Bose–Hubbard model on the face-centred cubic lattice at fixed chemical potential: moment bootstrap

Each site of the infinite face-centred cubic lattice holds any number of bosons, n = b†b. A site has 12 neighbours.
H = −Σ_⟨ij⟩ (b_i†b_j + h.c.) + 30 Σ n_i(n_i − 1) − 23 Σ n_i.
Bound e, the lowest energy per site over all particle numbers.

Bounds and proved ranges are rounded outwards (lower ends down, upper ends up). Gaps come from the rounded bounds.

For a first lower bound, dropping (b_i − b_j)†(b_i − b_j) ≥ 0 from every bond leaves 30n(n − 1) − 35n on each site. For n = 0, 1, 2, … this convex function starts 0, −35, −10, 75, so e ≥ −35.

Trial states give the upper bounds −23.204 from a mean-field product with ⟨n⟩ = 0.99 and |⟨b⟩| = 0.47; −23.273 from a product of clusters of 4 sites. A pair gas starts from n = 1 everywhere, with energy −23. Exciting a bond to the normalized first-order correction to its two sites costs Δ = 60, with matrix element τ = 2. Let ψ be the square root of a distribution that excites disjoint bonds with weight y² each, y = 0.033. As ψ ≥ 0 and no off-diagonal element of H is positive, other hops can be dropped, and a bond that is excited with probability w adds at most w(Δ − 2τ/y). The monomer–dimer recursion gives w ≥ 0.001062. With 6 bonds per site that adds at most −0.390, so e ≤ −23.390.

The bootstrap works with the moments of a large periodic lattice's ground state, which stays a ground state when averaged over the space group, complex conjugation and the global phase. Let 1 be a neighbour of site 0, and average over the choices. Then
e = −23⟨n⟩ + 30⟨b†²b²⟩ − 12⟨b₀†b₁⟩.
Minimizing this under constraints that the ground state obeys gives a lower bound. For any operators O, the matrix ⟨O†O′⟩ is positive (positivity), and ⟨[H, O]⟩ = 0 (stationarity). As no O can lower the energy, the matrix G(O, O′) = ½⟨O†[H, O′] + O′†[H, O]⟩ is positive too (stability). For example,
G(b, b) = 23⟨n⟩ − 60⟨b†²b²⟩ + 12⟨b₀†b₁⟩
G(b†, b†) = −23 + 97⟨n⟩ + 60⟨b†²b²⟩ − 12⟨b₀†b₁⟩
G(n, n) = 12⟨b₀†b₁⟩
G(b², b²) = −14⟨b†²b²⟩ − 120⟨b†³b³⟩ + 24⟨b₀†²b₀b₁⟩
G(b†b², b†b²) = −37⟨b†²b²⟩ − 157⟨b†³b³⟩ − 60⟨b†⁴b⁴⟩ + 24⟨b₀†²b₀b₁⟩ + 12⟨b₀†³b₀²b₁⟩
G(b†², b†²) = 28 + 776⟨n⟩ + 734⟨b†²b²⟩ + 120⟨b†³b³⟩ − 48⟨b₀†b₁⟩ − 24⟨b₀†²b₀b₁⟩
G(b, b†b²) = −37⟨b†²b²⟩ − 60⟨b†³b³⟩ + 12⟨b₀†²b₀b₁⟩

The first rung is positivity for the operators 1, b₀², b₀³, and b, b† and n on site 0 and its 12 neighbours. Later rungs add stationarity and stability, which grow with the moments in use, and these groups of operators with their adjoints (not counting any that the first rung has):
hops (24 operators): b_i†b_j, n_j on bonds at site 0
cubics (122 operators): b_i, n_i b_i, n_i b_j, b_i†b_j² on the hops' bonds
pairs (49 operators): b_i², b_i b_j there
quartics (73 operators): b_i†²b_i², b_i†²b_i b_j, n_i n_j there
integers: ⟨O†(n₀ − m)(n₀ − m − 1)O′⟩ is positive, for m = 0…3 and O of degree 2 or less
Each dual certificate is checked in interval arithmetic. Its residual is controlled by a priori bounds ⟨b†ᵏbᵏ⟩ ≤ 1.6, 0.93, 0.31, 0.17, … for k = 1, 2, …, which follow from G(bᵏ, bᵏ) ≥ 0.

Each row keeps the earlier constraints. Where there was a choice, the first column shows the gap that each candidate would leave, and the best was taken. Gaps to −23.390 are relative to the size of the best trial state's retained hopping energy, which is 0.772.
gap if added | added | moments | largest matrix | e ≥ | gap | seconds (other candidates excluded)
– | first rung | 11 | 14 | −35.209 | 1531% | 0.02
– | stationarity and stability | 19 | 14 | −35.209 | 1531% | 0.03
hops 244%, cubics 211%, pairs 1524%, quartics 983%, integers 1507%* | cubics | 88 | 74 | −25.018 | 211% | 0.2
hops 139%, pairs 201%, quartics 142%, integers 127% | integers | 154 | 74 | −24.368 | 127% | 0.5
hops 127%*, pairs 127%*, quartics 120% | quartics | 203 | 87 | −24.320 | 120% | 0.7
hops 94%, pairs 114% | hops | 913 | 111 | −24.112 | 94% | 13
– | pairs | 913 | 111 | −24.105 | 93% | 15
The last rung has 40 stationarity equations. Its gap is 216% without stability, 127%* without quartics, 114% without hops, 103% without cubics, 94% without integers, 94% without pairs and still 93% without stationarity. An asterisk means that the solver stalled short of the optimum, and the entry is the best that was certified with those constraints or some of them.

Some optimal moments of the first and last rungs follow. They are uncertified, and quantities at an optimum use their unrounded values. Extremizing a moment on the last rung, with the energy held below the best trial state's, proves a range for it. A dash marks a first-rung moment that isn't in e, or a range that wasn't calculated.
moment | first rung | last rung | proved range
⟨n⟩ | 1.083 | 0.990 | 0.938 to 1.034
⟨b†²b²⟩ | 0.09 | 0.08 | 0.01 to 0.14
⟨b₀†b₁⟩ | 1.08 | 0.31 | 0.06 to 0.40
⟨n₀n₁⟩ | – | 0.971 | –
⟨b†³b³⟩ | – | 0.002 | –
At the last optimum, G(b, b†b²)² ≤ G(b, b) G(b†b², b†b²) reads 1.05² ≤ 21.7 × 0.907. The bounds leave open whether the density is exactly 1. In all, −24.105 ≤ e ≤ −23.390. Fitted to the last rung's moments, the operator A ≈ b₀ + 5.19n₀b₀ + 0.036 Σ_j b_j + 0.037n₀ Σ_j b_j − 0.78 Σ_j n_j b_j has ⟨A†A⟩ = 0.0022 before rounding, against 0.99 for its first term alone, so its square is a nearly tight constraint.

With stationarity, stability, cubics, integers and quartics added, at other chemical potentials:
coefficient of Σ n | e ≥ | trial state's e | ⟨n⟩
7 | −0.90 | −0.70 | 0.18 to 0.38
−8 | −10.06 | −9.34 | 0.70 to 0.97
−38 | −40.11 | −38.99 | 1.00 to 1.26
−53 | −59.72 | −58.16 | 1.25 to 1.65